# A lower bound on the energy of every unrestricted Hartree–Fock determinant with a given spin projection: 5 electrons in 4 orbitals of HOCH₂···H···SiH₃ with H1 1.10 Å from C and 2.75 Å from Si

The reacting complex HOCH₂···H···SiH₃, with H1 1.10 Å from C and 2.75 Å from Si, in a straight line. We keep 5 electrons in 4 localized ROHF/6-31G orbitals of the doublet, and freeze the other 30. Filled in the mean field: 1 = σ(H1–C), 2 = p(O). Half filled: 3 = sp(Si). Empty: 4 = σ*(H1–C).

H = Σ h_pq E_pq + ½ Σ (pq|rs) (E_pq E_rs − δ_qr E_ps), where E_pq = a†_p↑ a_q↑ + a†_p↓ a_q↓. It is defined by these rounded integrals, in units of 5 millihartree, with h_pq = h_qp and (pq|rs) = (qp|rs) = (rs|pq). Any others are zero.
h11 = −429, h22 = −392, h33 = −208, h44 = −250, h12 = 11, h13 = 12, h14 = 7, h23 = 2, h34 = −23
(11|11) = 137, (11|22) = 56, (11|33) = 43, (11|44) = 126, (22|22) = 153, (22|33) = 27, (22|44) = 58, (33|33) = 79, (33|44) = 45, (44|44) = 126
(13|13) = 2, (14|14) = 32, (24|24) = 2, (34|34) = 2
(11|12) = 2, (11|13) = −9, (11|14) = 2, (11|24) = 5, (11|34) = 9, (22|12) = −1, (22|13) = −3, (22|14) = −8, (22|23) = −4, (22|24) = −9, (22|34) = 5, (33|12) = 1, (33|13) = 4, (33|14) = 7, (33|23) = 1, (33|24) = 1, (33|34) = −5, (44|12) = 1, (44|13) = −7, (44|14) = 4, (44|24) = 5, (44|34) = 8
(12|14) = 2, (13|14) = 3, (13|34) = −1, (14|24) = 1, (14|34) = −3

Proved bounds are rounded outwards, and the gaps between them come from the printed numbers. Means, estimates and other approximate numbers below are rounded one at a time, so a list of them can miss its exact total in the last digit, and one that shows as zero may just be small.

Let E be the lowest energy of any single determinant with three up and two down electrons, whose orbitals are real combinations of these and may differ between the spins. A self-consistent field calculation finds only a stationary point. The aim is to prove how far below it the global minimum can be.

## The energy as a quadratic polynomial

A determinant is described by a density matrix γ for each spin, which is symmetric, has γ² = γ, and has the number of electrons as its trace. The mean-field determinant |22↑0⟩ has the energy −1198. If δ↑ and δ↓ are the changes in γ from it, and δ is their sum, the energy changes by exactly
Σ_σ tr F_σ δ_σ + ½ Σ (pq|rs) δ_pq δ_rs − ½ Σ_σ Σ (pr|qs) δ_σpq δ_σrs.
Its Fock matrix F_σpq = h_pq + Σ (pq|rs)(γ↑ + γ↓)_rs − Σ (pr|qs) γ_σrs is
for spin up: F11 = −139, F22 = −100, F33 = −70, F44 = 127, F12 = 13, F13 = −3, F14 = 1, F23 = −2, F34 = 2
for spin down: F11 = −137, F22 = −100, F33 = 9, F44 = 129, F12 = 13, F13 = 1, F23 = −1, F34 = −3
The exchange term makes this polynomial non-convex. But we may add Σ_σ tr Λ_σ (γ_σ² − γ_σ) for any symmetric matrices Λ, as that is zero for every determinant. It adds tr Λ δ² to the quadratic part. If that makes it positive definite, completing the square gives a lower bound. We settle for the first such bound that comes within 2 millihartree of our upper bound, if one does.

## The natural multipliers

To cancel the linear terms among the filled orbitals and among the empty ones, take Λ = γ (μ − F) γ + (1 − γ)(F − μ)(1 − γ), where μ is free because the trace of δ_σ is zero. That leaves only the elements of F between filled and empty orbitals, which vanish at a stationary point. Choose μ to make the quadratic part as positive as possible:
for spin up, μ = 80: Λ11 = 219, Λ22 = 180, Λ33 = 150, Λ44 = 47, Λ12 = −13, Λ13 = 3, Λ23 = 2
for spin down, μ = −25: Λ11 = 112, Λ22 = 75, Λ33 = 34, Λ44 = 154, Λ12 = −13, Λ34 = −3

Two kinds of change are most likely to make the quadratic part negative, because they move the two spins oppositely and so cost no Coulomb energy. Let Δ = F_aa − F_ii, averaged over the spins that move. Rotating a filled orbital i towards an empty one a, with δ↑_ia = −δ↓_ia = x, gives 2x² (Δ − (ii|aa) − (ia|ia)). Moving occupation, with δ↑_aa = −δ↑_ii = −δ↓_aa = δ↓_ii = x, gives 2x² (Δ − ½ (ii|ii) − ½ (aa|aa) + (ia|ia)). When only one spin can move, either kind gives x² (Δ − (ii|aa) + (ia|ia)).

| i → a | Δ | bracket for rotating | bracket for moving occupation |
| --- | --- | --- | --- |
| 1 → 3, down only | 146 | 105 | 105 |
| 1 → 4 | 266 | 108 | 166.5 |
| 2 → 3, down only | 109 | 82 | 82 |
| 2 → 4 | 228 | 168 | 90.5 |
| 3 → 4, up only | 197 | 154 | 154 |

An exact Cholesky factorization shows that the quadratic part is positive definite on traceless δ↑ and δ↓. Its lowest eigenvalue, for tr δ↑² + tr δ↓² = 1, is about 22. Completing the square on the linear terms that remain puts the polynomial's minimum at most 0.06 below −1198, so E ≥ −1198.06.

Going downhill numerically from 40 random starts gets only about 0.050 below the mean field, so we keep the mean-field determinant.

## What correlation adds

Let E′ be the lowest energy of any state of 5 electrons.

H is small enough to diagonalize numerically, so we use the ground state and its energy to choose a short trial state, allowing up to six configurations and 20 determinants in all. For an upper bound, mix these configurations, where |22↑0⟩ means a†_1↑ a†_1↓ a†_2↑ a†_2↓ a†_3↑ acting on the vacuum, and so on:
φ1 = |22↑0⟩
φ2 = |02↑2⟩
The determinant |22↑0⟩ has the energy −2·429 − 2·392 − 208 + 137 + 153 + 4·56 + 2·43 + 2·27 − 2 = −1198. By the Slater–Condon rules, the lower triangle of ⟨φi|H + 1198|φj⟩ is
φ1: 0
φ2: 32, 355
Take ψ′ = 10 φ1 − φ2. Then ⟨ψ′|H + 1198|ψ′⟩ = −285 and ⟨ψ′|ψ′⟩ = 101, so E′ ≤ −1198 − 285/101 ≤ −1200.82.

So no such determinant comes within 2.76 of the true energy.

## Result

So −1198.06 ≤ E ≤ −1198.00 is proved for this Hamiltonian. No such determinant is more than 0.06 below the mean-field one.

# The same method for 5 electrons in 4 orbitals of HOCH₂···H···SiH₃ with H1 1.49 Å from C and 1.58 Å from Si

The reacting complex HOCH₂···H···SiH₃, with H1 1.49 Å from C and 1.58 Å from Si, in a straight line. We keep 5 electrons in 4 localized ROHF/6-31G orbitals of the doublet, and freeze the other 30. Filled in the mean field: 1 = σ(C–H1–Si), 2 = p(O). Half filled: 3 = sp(C) − sp(Si). Empty: 4 = σ*(C–H1–Si).

H = Σ h_pq E_pq + ½ Σ (pq|rs) (E_pq E_rs − δ_qr E_ps), where E_pq = a†_p↑ a_q↑ + a†_p↓ a_q↓. It is defined by these rounded integrals, in units of 5 millihartree, with h_pq = h_qp and (pq|rs) = (qp|rs) = (rs|pq). Any others are zero.
h11 = −381, h22 = −396, h33 = −312, h44 = −223, h12 = 10, h13 = −33, h14 = 38, h23 = −2, h24 = 3, h34 = −28
(11|11) = 106, (11|22) = 44, (11|33) = 75, (11|44) = 100, (22|22) = 147, (22|33) = 60, (22|44) = 43, (33|33) = 86, (33|44) = 73, (44|44) = 101
(12|12) = 1, (13|13) = 16, (14|14) = 23, (23|23) = 5, (24|24) = 1, (34|34) = 14
(11|12) = 2, (11|13) = −2, (11|14) = −24, (11|23) = −6, (11|24) = −2, (11|34) = 1, (22|12) = −2, (22|13) = 10, (22|14) = −1, (22|23) = 17, (22|24) = 4, (22|34) = 13, (33|12) = −2, (33|13) = 15, (33|14) = −4, (33|23) = −6, (33|24) = −3, (33|34) = 16, (44|12) = 1, (44|14) = −24, (44|23) = −6, (44|24) = −3, (44|34) = 2
(12|13) = −3, (12|14) = −1, (12|34) = −2, (13|14) = −1, (13|23) = −1, (13|24) = −2, (13|34) = 13, (14|24) = 1, (14|34) = −1, (23|24) = 2, (23|34) = −1, (24|34) = −2

Let E be the lowest energy of any single determinant with three up and two down electrons, whose orbitals are real combinations of these and may differ between the spins.

## The energy as a quadratic polynomial

The mean-field determinant |22↑0⟩ has the energy −1190.
Its Fock matrix F_σpq = h_pq + Σ (pq|rs)(γ↑ + γ↓)_rs − Σ (pr|qs) γ_σrs is
for spin up: F11 = −129, F22 = −107, F33 = −63, F44 = 98, F12 = 9, F13 = −15, F14 = −5, F23 = 6, F24 = 2, F34 = −1
for spin down: F11 = −113, F22 = −102, F33 = 23, F44 = 112, F12 = 8, F14 = 8, F24 = 1, F34 = 15

## The natural multipliers

Choose μ to make the quadratic part as positive as possible:
for spin up, μ = 55: Λ11 = 184, Λ22 = 162, Λ33 = 118, Λ44 = 43, Λ12 = −9, Λ13 = 15, Λ23 = −6
for spin down, μ = −22: Λ11 = 91, Λ22 = 80, Λ33 = 45, Λ44 = 134, Λ12 = −8, Λ34 = 15

| i → a | Δ | bracket for rotating | bracket for moving occupation |
| --- | --- | --- | --- |
| 1 → 3, down only | 136 | 77 | 77 |
| 1 → 4 | 226 | 103 | 145.5 |
| 2 → 3, down only | 125 | 70 | 70 |
| 2 → 4 | 209.5 | 165.5 | 86.5 |
| 3 → 4, up only | 161 | 102 | 102 |

An exact Cholesky factorization shows that the quadratic part is positive definite on traceless δ↑ and δ↓. Its lowest eigenvalue, for tr δ↑² + tr δ↓² = 1, is about 15. Completing the square on the linear terms that remain puts the polynomial's minimum at most 1.21 below −1190, so E ≥ −1191.21.

## A lower determinant

Going downhill numerically from 40 random starts, and keeping the lowest result, leads to these orbitals, as unnormalized combinations of orbitals 1 to 4:
for spin up: (1, 0, 0, 0.06), (0, 1, 0, −0.01) and (0, 0, 1, 0)
for spin down: (1, 0, 0.01, −0.07) and (0, 1, 0.01, −0.01)
Its occupations are about (1.99, 2.00, 1.00, 0.01), and its mean of S² is about 0.77. Evaluating its energy exactly gives E ≤ −1190.87, which is about 0.87 below the mean field.

Tuning all the multipliers numerically would raise the lower bound to about −1190.88 (computed, not proved), but we keep the simpler proof.

## What correlation adds

Let E′ be the lowest energy of any state of 5 electrons.

H is small enough to diagonalize numerically, so we use the ground state and its energy to choose a short trial state, allowing up to six configurations and 20 determinants in all. For an upper bound, mix these configurations, where |22↑0⟩ means a†_1↑ a†_1↓ a†_2↑ a†_2↓ a†_3↑ acting on the vacuum, and so on:
φ1 = |22↑0⟩
φ2 = |02↑2⟩
φ3 = |↑2↑↓⟩ − 2|↑2↓↑⟩ + |↓2↑↑⟩
The determinant |22↑0⟩ has the energy −2·381 − 2·396 − 312 + 106 + 147 + 4·44 + 2·75 + 2·60 − 2·1 − 16 − 5 = −1190. By the Slater–Condon rules, the lower triangle of ⟨φi|H + 1190|φj⟩ is
φ1: 0
φ2: 23, 305
φ3: −39, 39, 936
Take ψ′ = 50 φ1 − 4 φ2 + 2 φ3. Then ⟨ψ′|H + 1190|ψ′⟩ = −9000 and ⟨ψ′|ψ′⟩ = 2540, so E′ ≤ −1190 − 9000/2540 ≤ −1193.54.

So no such determinant comes within 2.33 of the true energy.

## Result

So −1191.21 ≤ E ≤ −1190.87 is proved for this Hamiltonian. No such determinant is more than 0.34 below the one that was found.

# The same method for 5 electrons in 4 orbitals of HOCH₂···H···SiH₃ with H1 1.80 Å from C and 1.50 Å from Si

The reacting complex HOCH₂···H···SiH₃, with H1 1.80 Å from C and 1.50 Å from Si, in a straight line. We keep 5 electrons in 4 localized ROHF/6-31G orbitals of the doublet, and freeze the other 30. Filled in the mean field: 1 = σ(H1–Si), 2 = p(O). Half filled: 3 = sp(C). Empty: 4 = σ*(H1–Si).

H = Σ h_pq E_pq + ½ Σ (pq|rs) (E_pq E_rs − δ_qr E_ps), where E_pq = a†_p↑ a_q↑ + a†_p↓ a_q↓. It is defined by these rounded integrals, in units of 5 millihartree, with h_pq = h_qp and (pq|rs) = (qp|rs) = (rs|pq). Any others are zero.
h11 = −358, h22 = −391, h33 = −319, h44 = −208, h12 = 6, h13 = −21, h14 = −42, h23 = −1, h24 = −2, h34 = 13
(11|11) = 110, (11|22) = 38, (11|33) = 62, (11|44) = 99, (22|22) = 146, (22|33) = 68, (22|44) = 36, (33|33) = 106, (33|44) = 59, (44|44) = 97
(13|13) = 7, (14|14) = 24, (23|23) = 7, (34|34) = 7
(11|12) = 2, (11|13) = −7, (11|14) = 22, (11|23) = −5, (11|24) = 1, (11|34) = 3, (22|12) = −1, (22|13) = 7, (22|14) = 4, (22|23) = 18, (22|24) = −2, (22|34) = −9, (33|12) = −3, (33|13) = 14, (33|14) = 9, (33|23) = −8, (33|24) = 3, (33|34) = −16, (44|12) = 2, (44|13) = −6, (44|14) = 21, (44|23) = −5, (44|24) = 1, (44|34) = 3
(12|13) = −1, (12|34) = 1, (13|14) = 3, (13|23) = −2, (13|24) = 1, (13|34) = −5, (14|23) = −1, (14|24) = 1, (14|34) = −3, (23|24) = −1, (23|34) = 2, (24|34) = −1

Let E be the lowest energy of any single determinant with three up and two down electrons, whose orbitals are real combinations of these and may differ between the spins.

## The energy as a quadratic polynomial

The mean-field determinant |22↑0⟩ has the energy −1163.
Its Fock matrix F_σpq = h_pq + Σ (pq|rs)(γ↑ + γ↓)_rs − Σ (pr|qs) γ_σrs is
for spin up: F11 = −117, F22 = −108, F33 = −73, F44 = 90, F12 = 6, F13 = −14, F14 = 2, F23 = 8, F24 = −1, F34 = −1
for spin down: F11 = −110, F22 = −101, F33 = 33, F44 = 97, F12 = 4, F14 = −3, F24 = 1, F34 = −17

## The natural multipliers

Choose μ to make the quadratic part as positive as possible:
for spin up, μ = 26: Λ11 = 143, Λ22 = 134, Λ33 = 99, Λ44 = 64, Λ12 = −6, Λ13 = 14, Λ23 = −8
for spin down, μ = −23: Λ11 = 87, Λ22 = 78, Λ33 = 56, Λ44 = 120, Λ12 = −4, Λ34 = −17

| i → a | Δ | bracket for rotating | bracket for moving occupation |
| --- | --- | --- | --- |
| 1 → 3, down only | 143 | 88 | 88 |
| 1 → 4 | 207 | 84 | 127.5 |
| 2 → 3, down only | 134 | 73 | 73 |
| 2 → 4 | 198 | 162 | 76.5 |
| 3 → 4, up only | 163 | 111 | 111 |

An exact Cholesky factorization shows that the quadratic part is positive definite on traceless δ↑ and δ↓. Its lowest eigenvalue, for tr δ↑² + tr δ↓² = 1, is about 15. Completing the square on the linear terms that remain puts the polynomial's minimum at most 0.24 below −1163, so E ≥ −1163.24.

Going downhill numerically from 40 random starts gets only about 0.19 below the mean field, so we keep the mean-field determinant.

## What correlation adds

Let E′ be the lowest energy of any state of 5 electrons.

H is small enough to diagonalize numerically, so we use the ground state and its energy to choose a short trial state, allowing up to six configurations and 20 determinants in all. For an upper bound, mix these configurations, where |22↑0⟩ means a†_1↑ a†_1↓ a†_2↑ a†_2↓ a†_3↑ acting on the vacuum, and so on:
φ1 = |22↑0⟩
φ2 = |02↑2⟩
φ3 = |↑2↑↓⟩ − 2|↑2↓↑⟩ + |↓2↑↑⟩
φ4 = |022↑⟩
The determinant |22↑0⟩ has the energy −2·358 − 2·391 − 319 + 110 + 146 + 4·38 + 2·62 + 2·68 − 7 − 7 = −1163. By the Slater–Condon rules, the lower triangle of ⟨φi|H + 1163|φj⟩ is
φ1: 0
φ2: 24, 273
φ3: 15, −15, 732
φ4: −3, 17, −12, 228
Take ψ′ = 50 φ1 − 4 φ2 − φ3 + φ4. Then ⟨ψ′|H + 1163|ψ′⟩ = −6304 and ⟨ψ′|ψ′⟩ = 2523, so E′ ≤ −1163 − 6304/2523 ≤ −1165.49.

So no such determinant comes within 2.25 of the true energy.

## Result

So −1163.24 ≤ E ≤ −1163.00 is proved for this Hamiltonian. No such determinant is more than 0.24 below the mean-field one.